Particular solutions in a convex quadrilateral

The vertices are A(0, 0), B(6, 0), C(6, 3) and D(0, 2), anticlockwise. Enclose the lowest eigenvalues of the continuum −∇² with hard walls.

Bounds are rounded outwards (lower ones down, upper ones up), and the relative error ε is rounded up.

In polar coordinates about a corner, with θ = 0 on the next side and continuous across the polygon, write [ν] = J_ν(1.35r) sin νθ. If ν is a multiple of 180°/angle, this vanishes on both adjacent sides. The sum u of the terms below solves −∇²u = 1.35²u exactly, and is fitted to be small on the walls. Every fit starts from an accurate finite-element estimate of the level.

corner | angle | terms | r, θ at (4, 1.5) | value there
A | 90° | 0.32[2] + 0.2[4] + 0.13[6] | 4.272, 20.6° | 0.059
B | 90° | 1.3[2] − 0.88[4] + 0.52[6] | 2.500, 53.1° | 0.670
C | 80.54° | 0.5[2.235] + 0.2[4.470] | 2.500, 27.4° | 0.227
D | 99.46° | 0.28[1.810] − 0.14[3.619] + 0.09[5.429] | 4.031, 82.9° | 0.045

side | u at its midpoint, corner by corner | proved bound on its size along the side
AB | −0.0180 + 0.0123 = −0.0057 | 0.018
BC | 0.0067 − 0.0037 = 0.0030 | 0.0084
CD | −0.0039 − 0.0050 = −0.0089 | 0.019
DA | 0.0329 − 0.0215 = 0.0114 | 0.019

On the disc of radius 1.15 about (4, 1.5), the angular mean of u is 1.001 J₀(1.35r), whose square integrates to 1.001²π×1.15²(J₀² + J₁²), with J₀ = 0.482 and J₁ = 0.565 at the rim. So ‖u‖ ≥ 1.51. Then ε = (wall maximum)√area/‖u‖ ≤ 0.019√15/1.51 ≤ 0.049, and Moler–Payne puts a level between 1.35²/(1 ± ε), in [1.73, 1.92]. It is λ₁, since finite elements prove λ₂ ≥ 2.73. Longer sums, with the wavenumber refitted, give:

terms | relative error ε | lower | upper | time
16 | 0.0065 | 1.819 | 1.844 | 80 ms
24 | 4.7×10⁻⁵ | 1.83139 | 1.83157 | 0.1 s
32 | 8.3×10⁻⁷ | 1.8314765 | 1.8314797 | 0.1 s

With one corner left out and all 32 terms placed at the others, ε is 0.00093 without C (ν = 2.235), 0.00085 without D (ν = 1.810), 1.6×10⁻⁵ without A (ν = 2) and 5.7×10⁻⁶ without B (ν = 2).

Higher levels are enclosed in the same way, and numbered by finite-element bounds on their neighbours.

level | the one before ≤ | the next ≥ | ε, 32 terms | enclosure
2 | 1.84 | 4.08 | 6.8×10⁻⁶ | 2.752681 to 2.752720
3 | 2.76 | 5.91 | 2.8×10⁻⁵ | 4.11955 to 4.11979
4 | 4.12 | 6.01 | 0.00029 | 5.9979 to 6.0015